Is there a gap in a four-state chain with the moves 11 ↔ 30 and 12 ↔ 21?

Each site of an infinite chain has the states |0⟩, |1⟩, |2⟩, |3⟩, and H = Σhᵢ, where hᵢ acts on 2 consecutive sites as P₁ + P₂ + (1/2)P₃, with orthogonal projectors on
P₁: 2|11⟩ − 3|30⟩
P₂: 3|12⟩ − |21⟩
P₃: the span of |01⟩, |13⟩, |22⟩
Bound Δ, the infimum of the positive spectrum over all finite defects and domain walls between zero-energy states.

All bounds are rounded outwards (lower ones down, upper ones up). The percentage width comes from the printed bounds.

The moves conserve the counts N(2) and N(1) + 2N(3). Up to period 3, the repeating patterns on which no term acts are 0, 3, 02, 23, 002, 031, 032 and 233.

Upper bounds. H maps a finite defect in such patterns only to other shapes and positions of it, and any positive level among these is at least Δ. A search of thousands of defects for low levels gave these examples:
- …000 3 000… and …000 11 000… form a closed class, which stays in place. On it 26H = [[18,−12], [−12,21]]. Here the lowest level is (39 − 3√65)/52 ≤ 0.2849.
- …000 12 000… and …000 21 000… form a closed class, which stays in place. On it 10H = [[14,−3], [−3,1]]. Here the lowest level is (15 − √205)/20 ≤ 0.03411.
- …000 23 000…, …000 211 000…, …000 121 000…, …000 112 000… and …000 302 000… form a closed class, which stays in place. On it 130H = [[90,−60,0,0,0], [−60,53,−39,0,0], [0,−39,195,−39,0], [0,0,−39,222,−60], [0,0,0,−60,90]]. Here the lowest level is at most 0.0247362.

On 3 sites, h₁+h₂ splits the strings on which it acts into connected classes:
001 (and 11 more with this spectrum): 1/2
011 030 (and 1 more with this spectrum): [[21,−12], [−12,18]]/26, characteristic polynomial 26x² − 39x + 9, eigenvalues (39 − 3√65)/52, (39 + 3√65)/52
012 021: [[14,−3], [−3,1]]/10, characteristic polynomial 20x² − 30x + 1, eigenvalues (15 − √205)/20, (15 + √205)/20
013 (and 1 more with this spectrum): 1
110 300 (and 3 more with this spectrum): [[4,−6], [−6,9]]/13, eigenvalues 0, 1
111 130 301: [[16,−12,−12], [−12,31,0], [−12,0,31]]/26, characteristic polynomial (26x − 31)(26x² − 47x + 8), eigenvalues (47 − 9√17)/52, 31/26, (47 + 9√17)/52
112 121 211 230 302: [[157,−39,0,0,−60], [−39,130,−39,0,0], [0,−39,53,−60,0], [0,0,−60,90,0], [−60,0,0,0,90]]/130, characteristic polynomial x(16900x⁴ − 67600x³ + 94679x² − 54158x + 10323), eigenvalues 0, 0.388, 0.849, 1.15, 1.61
122 212 221: [[14,−3,0], [−3,10,−3], [0,−3,6]]/10, characteristic polynomial (x − 1)(50x² − 100x + 33), eigenvalues (10 − √34)/10, 1, (10 + √34)/10
123 213: [[9,−3], [−3,6]]/10, characteristic polynomial 20x² − 30x + 9, eigenvalues (15 − 3√5)/20, (15 + 3√5)/20

Lower bounds. Let εₘ be the least nonzero level of m consecutive terms with open ends. Terms more than 1 apart commute, so their products are ≥ 0, and ‖h‖ ≤ 1. Squaring the block and adding its translates, as Knabe did, then gives Δ ≥ (mεₘ − 1)/(m − 1), which no length below makes positive. More flexibly, a semidefinite program makes Σᵢⱼhᵢhⱼ/(m − |i − j|) − γΣhᵢ/m + Y⊗1 − 1⊗Y ≥ 0 on the block, where Y acts on the excited states of m − 1 terms, within each class of strings that they connect. Over all translates Y cancels and only distant products are missing, so H² ≥ γH and Δ ≥ γ.
m | largest matrix | εₘ ≥ | in the class of | unknowns in Y | γ | seconds
2 | 5 | 0.0341 | 012 | 5 | fails (≈ −0.22) | 0.03
3 | 10 | 0.0247 | 0112 | 52 | 0.0247361 | 0.4
4 | 22 | 0.0247 | 00112 | – | not run | 0.1
5 | 51 | 0.0247 | 000112 | – | not run | 0.5

What mattered at m = 3. Each version of that inequality is limited by a worst block state (uncertified), whose products at distance 0, 1, … add up to about the best γ, in units of its energy. With Y = 0 it has 58, 40, 2% of its energy on successive terms, whereas Y forces equal shares.
version | % of its energy in the leading parts of h | products by distance | γ
Y = 0 | P₃: 58, P₂: 40, P₁: 2 | 0.709, −1.026, 0.020 | none
no products beyond distance 1 | P₃: 69, P₁: 31 | 0.655, −0.812 | none
full | P₃: 63, P₂: 36, P₁: 1 | 0.6855, −0.6746, 0.0139 | 0.0247361

So 0.0247361 ≤ Δ ≤ 0.0247362, a width of under 0.001% of the upper bound.